A ladder of bounds on the lowest ¹A′, ³A′ and ³A″ levels of BH₂⁵⁺ (isosceles triangle with apex angle 120°, R = 2 bohr)

Two electrons move in the continuum around fixed nuclei: B and H(2) are each a distance R from H(1), at an angle of 120°, where R = 2. In atomic units Ĥ = h₁ + h₂ + 1/r₁₂, with h = −∇²/2 − 5/r_B − 1/r_H(1) − 1/r_H(2). Energies omit the nuclear repulsion, 1/2 + 5/2 + 5/3.464 ≈ 4.443. The point group is Cs, with B at (0.76, 0, 0), H(1) at (−1.13, −0.65, 0) and H(2) at (−2.65, 0.65, 0). In each of the sectors ¹A′ (totally symmetric), ³A′ and ³A″ (transforming like z), the levels are E₀ ≤ E₁ ≤ …, with each multiplet counted once. Enclose E₀.

Bounds are rounded outwards (lower ones and ρ down, upper ones up). Percentage gaps come from the printed numbers.

The simplest bound unites the centres. With the hydrogen-like g_A = −∇²/2 − 7/r_A, h = (5/7)g_B + (1/7)g_H(1) + (1/7)g_H(2), so dropping the repulsion and filling each g's shells gives at least −49 for singlets (1s²) and −30.625 for triplets (1s 2s). The states of h below −1.77 are counted by the eigenvalues above 1 of its Birman–Schwinger kernel. Expanding that in 1518 Sturmians, with a bound on the rest, shows that eigenvalue number 16 is at most 0.961, so there are only 15: 11×a′ + 4×a″. Gaussian orbitals |i⟩ approximate those, and 10×a′ + 4×a″ more allow for correlation. Bounds on their residuals prove h ≥ Σ eᵢ|i⟩⟨i| − 1.77(1 − P), where P projects on all 29. These are the main ones used below, with their radius about the centre of charge, their mean inverse distance from each kind of centre (which shows where they sit) and their e:

orbital | √⟨r²⟩ | ⟨1/r_B⟩ | ⟨1/r_H(1)⟩ | ⟨1/r_H(2)⟩ | e
1a′ | 0.829 | 5.00 | 0.50 | 0.29 | −13.291
2a′ | 1.03 | 1.15 | 0.81 | 0.36 | −4.203
3a′ | 1.28 | 1.25 | 0.49 | 0.29 | −3.893
1a″ | 1.28 | 1.26 | 0.49 | 0.29 | −3.889
4a′ | 1.7 | 1.27 | 0.38 | 0.25 | −3.755
5a′ | 1.8 | 0.65 | 1.16 | 0.59 | −2.903
2a″ | 2.0 | 0.58 | 0.60 | 0.38 | −2.283
3a″ | 2.1 | 0.58 | 0.42 | 0.29 | −2.062
4a″ | 2.7 | 0.59 | 0.34 | 0.23 | −1.936

¹A′ has 21·22/2 (a′⊗a′) + 8·9/2 (a″⊗a″) = 267 configurations. ³A′ has 21·20/2 (a′⊗a′) + 8·7/2 (a″⊗a″) = 238 configurations. ³A″ has 21·8 (a′⊗a″) = 168 configurations. Without repulsion a configuration has its bare energy, the sum of its e. A state with an electron outside P is only known to lie above −13.291 − 1.77 = −15.061, a ceiling on every bound from these orbitals. Bazley's projection restores part of the repulsion: by Cauchy–Schwarz, 1/r₁₂ is at least the operator that is (Q r₁₂ Q)⁻¹ on a set Q of configurations and 0 elsewhere, so that replacement lowers every level.

Alone in Q, a configuration is lifted by 1/⟨r₁₂⟩, which is less than its true ⟨1/r₁₂⟩, while the others stay at their bare energies. The lowest few are:

sector | configuration | bare | ⟨r₁₂⟩ | bare + 1/⟨r₁₂⟩ | ⟨1/r₁₂⟩
¹A′ | (1a′)² | −13.291 − 13.291 = −26.582 | 0.4375 | −24.30 | 3.13
¹A′ | 1a′ 2a′ | −13.291 − 4.203 = −17.494 | 1.208 | −16.67 | 1.14
¹A′ | 1a′ 3a′ | −13.291 − 3.893 = −17.184 | 1.017 | −16.20 | 1.30
¹A′ | 1a′ 4a′ | −13.291 − 3.755 = −17.046 | 1.124 | −16.16 | 1.24
³A′ | 1a′ 2a′ | −13.291 − 4.203 = −17.494 | 1.242 | −16.69 | 0.980
³A′ | 1a′ 3a′ | −13.291 − 3.893 = −17.184 | 1.072 | −16.25 | 1.13
³A′ | 1a′ 4a′ | −13.291 − 3.755 = −17.046 | 1.158 | −16.18 | 1.03
³A′ | 1a′ 5a′ | −13.291 − 2.903 = −16.194 | 2.183 | −15.74 | 0.593
³A″ | 1a′ 1a″ | −13.291 − 3.889 = −17.180 | 1.069 | −16.24 | 1.14
³A″ | 1a′ 2a″ | −13.291 − 2.283 = −15.574 | 2.135 | −15.11 | 0.569
³A″ | 1a′ 3a″ | −13.291 − 2.062 = −15.353 | 2.003 | −14.85 | 0.583
³A″ | 1a′ 4a″ | −13.291 − 1.936 = −15.227 | 2.260 | −14.78 | 0.561

With Q made of all configurations of the lowest orbitals (13 s in all), each sector's first two levels are bounded as follows:

orbitals | size of Q in ¹A′ | E₀ ≥ | E₁ ≥ | size of Q in ³A′ | E₀ ≥ | E₁ ≥ | size of Q in ³A″ | E₀ ≥ | E₁ ≥
1 | 1 | −24.297 | −17.494 | 0 | −17.494 | −17.184 | 0 | −17.180 | −15.574
2 | 3 | −24.272 | −17.184 | 1 | −17.184 | −17.046 | 0 | −17.180 | −15.574
3 | 6 | −24.270 | −17.046 | 3 | −17.046 | −16.689 | 0 | −17.180 | −15.574
4 | 7 | −24.267 | −17.046 | 3 | −17.046 | −16.689 | 3 | −16.243 | −15.574
6 | 16 | −24.222 | −16.624 | 10 | −16.667 | −16.246 | 5 | −16.239 | −15.574
9 | 31 | −24.219 | −16.619 | 22 | −16.662 | −16.237 | 14 | −16.228 | −15.353
15 | 76 | −24.203 | −16.606 | 61 | −16.652 | −16.213 | 44 | −16.207 | −15.089
22 | 157 | −24.126 | −16.572 | 135 | −16.628 | −16.173 | 96 | −16.165 | ceiling
29 | 267 | −23.807 | −16.529 | 238 | −16.607 | −16.138 | 168 | −16.130 | ceiling

For a normalized ψ of K symmetrized correlated Gaussians, λ = ⟨Ĥ⟩ is an upper bound and r = (Ĥ − λ)ψ is the residual. If λ < ρ ≤ E₁, then (Ĥ − E₀)(Ĥ − ρ) ≥ 0, which gives Temple's E₀ ≥ λ − ‖r‖²/(ρ − λ). Even with half its kinetic energy, h is certified to stay above −29. So with T the electrons' kinetic energy and any s > 0, Ĥ + c ≥ (T + s)/2 for c = 58 + s/2. Dividing the product by Ĥ + c discounts the residual's short wavelengths, and gives the weighted bound E₀ ≥ λ − μ(ρ + c)/(ρ − λ) for a certified μ ≥ 2⟨r|(T + s)⁻¹|r⟩. Both norms are rounded up far enough to cover the rounding of λ.

¹A′ has ρ = −16.529, s = 20 and c = 68:

K | λ | ‖r‖² | μ | Temple's bound | weighted bound | seconds
2 | −23.083 | 299 | 1.10 | −68.8 | −31.722 | 0.07
4 | −23.476 | 207 | 0.292 | −53.3 | −25.640 | 0.1
8 | −23.596 | 97.7 | 0.0328 | −37.5 | −23.835 | 0.3
16 | −23.6084 | 35.3 | 0.00240 | −28.60 | −23.6259 | 0.6
32 | −23.609354 | 11.1 | 0.000133 | −25.18 | −23.610321 | 1.7
64 | −23.6094053 | 4.03 | 7.07×10⁻⁶ | −24.179 | −23.6094567 | 4.0
128 | −23.60940738 | 2.91 | 1.36×10⁻⁶ | −24.021 | −23.60941727 | 12

In the last row ρ − λ = 7.08040738, so the weighted bound subtracts 1.36×10⁻⁶·51.471/7.08040738 ≤ 0.00000989.

³A′ has ρ = −16.138, s = 20 and c = 68:

K | λ | ‖r‖² | μ | Temple's bound | weighted bound | seconds
4 | −16.468 | 87.2 | 0.0800 | −280.8 | −29.041 | 0.1
8 | −16.541 | 60.5 | 0.0632 | −166.7 | −24.675 | 0.3
16 | −16.586 | 46.3 | 0.0197 | −120.0 | −18.867 | 0.6
32 | −16.5970 | 21.9 | 0.00470 | −64.4 | −17.1281 | 1.4
64 | −16.5994 | 9.09 | 0.000478 | −36.4 | −16.6532 | 3.5
128 | −16.59961 | 3.77 | 5.61×10⁻⁵ | −24.77 | −16.60592 | 10
256 | −16.59964 | 2.99 | 1.01×10⁻⁵ | −23.08 | −16.60078 | 44

In the last row ρ − λ = 0.46164, so the weighted bound subtracts 1.01×10⁻⁵·51.862/0.46164 ≤ 0.00114.

³A″ has ρ = −15.061, s = 20 and c = 68:

K | λ | ‖r‖² | μ | Temple's bound | weighted bound | seconds
2 | −15.587 | 177 | 0.795 | −352.1 | −95.600 | 0.2
4 | −15.979 | 128 | 0.231 | −155.5 | −29.301 | 0.4
8 | −16.096 | 72.2 | 0.0400 | −85.9 | −18.142 | 0.8
16 | −16.114 | 31.1 | 0.00520 | −45.7 | −16.376 | 1.5
32 | −16.1175 | 12.2 | 0.000536 | −27.7 | −16.1444 | 3.5
64 | −16.11775 | 6.11 | 0.000118 | −21.90 | −16.12367 | 8.5
128 | −16.11779 | 2.70 | 3.72×10⁻⁵ | −18.68 | −16.11966 | 23

In the last row ρ − λ = 1.05679, so the weighted bound subtracts 3.72×10⁻⁵·52.939/1.05679 ≤ 0.00187.

Here are the lower bounds together. In brackets is each one's gap to the best upper bound, relative to the ionization energy (the ion's ground energy, from a separate trial function, less this level's upper bound: −13.289 + 23.609 = 10.320 for ¹A′, −13.289 + 16.599 = 3.310 for ³A′, −13.289 + 16.117 = 2.828 for ³A″).

method | ¹A′ | ³A′ | ³A″
united centres | −49 (246%) | −30.625 (424%) | −30.625 (513%)
bare | −26.582 (29%) | −17.494 (27%) | −17.180 (38%)
Bazley, one configuration | −24.297 (6.7%) | −17.184 (18%) | −16.245 (4.5%)
Bazley, 29 orbitals | −23.807 (1.9%) | −16.607 (0.22%) | −16.130 (0.43%)
Temple | −24.021 (4.0%) | −23.08 (196%) | −18.68 (91%)
weighted | −23.60941727 (0.000096%) | −16.60078 (0.034%) | −16.11966 (0.066%)
E₀ ∈ | [−23.60941727, −23.60940738] | [−16.60078, −16.59964] | [−16.11966, −16.11779]

³A′ − ¹A′ is in [7.00862738, 7.00977727], and the first row whose bound on ³A′ proves that order is "bare". ³A″ − ¹A′ is in [7.48974738, 7.49162727], and the first row whose bound on ³A″ proves that order is "bare". Adding at least 4.443 for the centres puts ¹A′ above −19.167, at least 2.805 above separated ground-state B³⁺ + H⁺ + H⁺ (at most −(5 − 5/16)² ≤ −21.972, by a screened 1s² trial function). Adding at least 4.443 for the centres puts ³A′ above −12.158, at least 0.842 above separated ground-state B⁴⁺ + H + H⁺ (−25/2 − 1/2 = −13). The lowest triplet is ³A′, as the same methods give ³A″ ≥ −16.11966. The last trial functions have these means, which are not bounds (Σ runs over the electrons, and equivalent centres are averaged):

state | kinetic energy | r₁₂ | 1/r₁₂ | Σ1/r_B | Σ1/r_H(1) | Σ1/r_H(2)
¹A′ | 22.028 | 0.483 | 2.814 | 9.374 | 1.002 | 0.578
³A′ | 14.299 | 1.50 | 0.807 | 5.916 | 1.437 | 0.687
³A″ | 14.635 | 1.25 | 0.980 | 6.034 | 0.985 | 0.579